Heisenberg ring of seven spins with a staggered mode

With Pauli matrices X, Y, Z, and no cut-off on the quanta, whose energy is the unit,
H = h + a†a + gV(a + a†), g = 0.3,
h = 0.5(Z₁ + Z₂ + Z₃ + Z₄ + Z₅ + Z₆ + Z₇) + X₁X₂ + Y₁Y₂ + Z₁Z₂ + X₁X₇ + Y₁Y₇ + Z₁Z₇ + X₂X₃ + Y₂Y₃ + Z₂Z₃ + X₃X₄ + Y₃Y₄ + Z₃Z₄ + X₄X₅ + Y₄Y₅ + Z₄Z₅ + X₅X₆ + Y₅Y₆ + Z₅Z₆ + X₆X₇ + Y₆Y₇ + Z₆Z₇,
V = Z₁ − Z₂ + Z₃ − Z₄ − Z₅ + Z₆ − Z₇.
Enclose the lowest energy E.

Bounds are rounded outwards (lower ones down, upper ones up). Gaps come from the printed numbers.

h has the lowest level −11.921. With |A|² = A†A, dropping |a + gV|² leaves h − 0.09V² ≥ −13.820, where
V² = 7 − 2(Z₁Z₂ − Z₁Z₃ + Z₁Z₄ + Z₁Z₅ − Z₁Z₆ + Z₁Z₇ + Z₂Z₃ − Z₂Z₄ − Z₂Z₅ + Z₂Z₆ − Z₂Z₇ + Z₃Z₄ + Z₃Z₅ − Z₃Z₆ + Z₃Z₇ − Z₄Z₅ + Z₄Z₆ − Z₄Z₇ + Z₅Z₆ − Z₅Z₇ + Z₆Z₇).
The bound ignores the commutators
C = [h, V] = 4i(X₁Y₂ − Y₁X₂ + X₁Y₇ − Y₁X₇ − X₂Y₃ + Y₂X₃ + X₃Y₄ − Y₃X₄ − X₅Y₆ + Y₅X₆ + X₆Y₇ − Y₆X₇),
D = [V, C] = −16(X₁X₂ + Y₁Y₂ + X₁X₇ + Y₁Y₇ + X₂X₃ + Y₂Y₃ + X₃X₄ + Y₃Y₄ + X₅X₆ + Y₅Y₆ + X₆X₇ + Y₆Y₇),
C†C = 192 − 32(Z₁Z₂ − X₁X₃ − Y₁Y₃ − X₁X₆ − Y₁Y₆ + Z₁Z₇ + Z₂Z₃ − X₂X₄ − Y₂Y₄ − X₂X₇ − Y₂Y₇ + Z₃Z₄ + Z₅Z₆ − X₅X₇ − Y₅Y₇ + Z₆Z₇) + 32(X₁Y₂X₃Y₄ − X₁Y₂Y₃X₄ − Y₁X₂X₃Y₄ + Y₁X₂Y₃X₄ − X₁X₂Y₃Y₇ + X₁Y₂X₃Y₇ + Y₁X₂Y₃X₇ − Y₁Y₂X₃X₇ − X₁Y₂X₅Y₆ + X₁Y₂Y₅X₆ + Y₁X₂X₅Y₆ − Y₁X₂Y₅X₆ + X₁Y₂X₆Y₇ − X₁Y₂Y₆X₇ − Y₁X₂X₆Y₇ + Y₁X₂Y₆X₇ + X₁X₃Y₄Y₇ − X₁Y₃X₄Y₇ − Y₁X₃Y₄X₇ + Y₁Y₃X₄X₇ − X₁X₅Y₆Y₇ + X₁Y₅X₆Y₇ + Y₁X₅Y₆X₇ − Y₁Y₅X₆X₇ + X₂Y₃X₅Y₆ − X₂Y₃Y₅X₆ − Y₂X₃X₅Y₆ + Y₂X₃Y₅X₆ − X₂Y₃X₆Y₇ + X₂Y₃Y₆X₇ + Y₂X₃X₆Y₇ − Y₂X₃Y₆X₇ − X₃Y₄X₅Y₆ + X₃Y₄Y₅X₆ + Y₃X₄X₅Y₆ − Y₃X₄Y₅X₆ + X₃Y₄X₆Y₇ − X₃Y₄Y₆X₇ − Y₃X₄X₆Y₇ + Y₃X₄Y₆X₇).

Eigenstates have ⟨[H, Va]⟩ = ⟨(C − V)a − gV²⟩ = 0. Adding cg times this and its adjoint turns the square into |a + g(1 − c)V − gcC|², and leaves h − g²[(1 + c²)V² − c(1 − c)D + c²C†C]. Its lowest level, a lower bound on E for any c, is at least −13.578 at c = 0.03, −13.460 at 0.05, −13.323 at 0.1, −13.440 at 0.15 and −13.888 at 0.2 (near the best of eleven values tried, 60 ms in all). For c = 0.1 the operator is
h − 0.0909V² + 0.0081D − 0.0009C†C.

The adiabatic bound works with the coordinate q = (a + a†)/2 instead. The zero-point energy of an oscillator of frequency κ gives a†a ≥ (1 − κ²)q² − (1 − κ)/2, and what is left can be minimized at each q. The lowest level of h + 0.6qV is concave in q, so it lies above its chords, and its slope is at most 4.2 in size. At q = −2.8, −2.4, …, 2.8 it is at least −19.724, −18.304, −16.944, −15.661, −14.482, −13.44, −12.573, −11.921, −12.468, −13.156, −13.954, −14.832, −15.944, −17.304, −18.724. With κ = 0.1 the worst piece is −10.945 + 2.9475q + 0.99q² − 0.45, at q ≈ −1.489, so E ≥ −13.589. A finer and wider grid gives −13.579 at κ = 0.1, and a coherent state at q = −1.5 gives E ≤ −13.104.

Ritz gives −12.422 with 1 quantum, −12.722 with 2, −13.037 with 4, −13.1846 with 8 and −13.1912787 with 16. From below, E ≥ x if every 128×128 pivot Fₙ = h + n − x − (n + 1)g²VFₙ₊₁⁻¹V is positive, where a completed square shows Fₙ ≥ n/2 for large n. With that and Ritz at 31 quanta, E is in [−13.1912790, −13.1912789] (0.6 s). Relative to the shift from h's level (≈ 1.27) the gaps are 50% (square), 10% (commutator) and 31% (adiabatic).

uncertified means | h | V² | D | C†C
lowest level at c = 0 | −11.34 | 27.55 | 103.61 | 311.14
at c = 0.1 | −11.07 | 30.10 | 96.82 | 337.02
Ritz state, with ⟨a†a⟩ ≈ 2.2 | −10.86 | 30.93 | 93.50 | 368.79

As g varies, with the lower bounds on the left:
g | square | commutator (c) | adiabatic (κ) | E | coherent state
0.075 | −12.010 | −11.973 (0.1) | −12.110 (0.8) | [−11.960, −11.959] | −11.949
0.15 | −12.297 | −12.147 (0.1) | −12.364 (0.55) | [−12.098, −12.097] | −12.057
0.225 | −12.852 | −12.525 (0.1) | −12.763 (0.3) | [−12.422, −12.421] | −12.341
0.3 | −13.820 | −13.323 (0.1) | −13.579 (0.1) | [−13.192, −13.191] | −13.104
0.45 | −17.723 | −17.281 (0.05) | −17.649 (0.05) | [−17.183, −17.182] | −17.150
0.6 | −24.566 | −24.265 (0.03) | −24.695 (0) | [−24.207, −24.206] | −24.187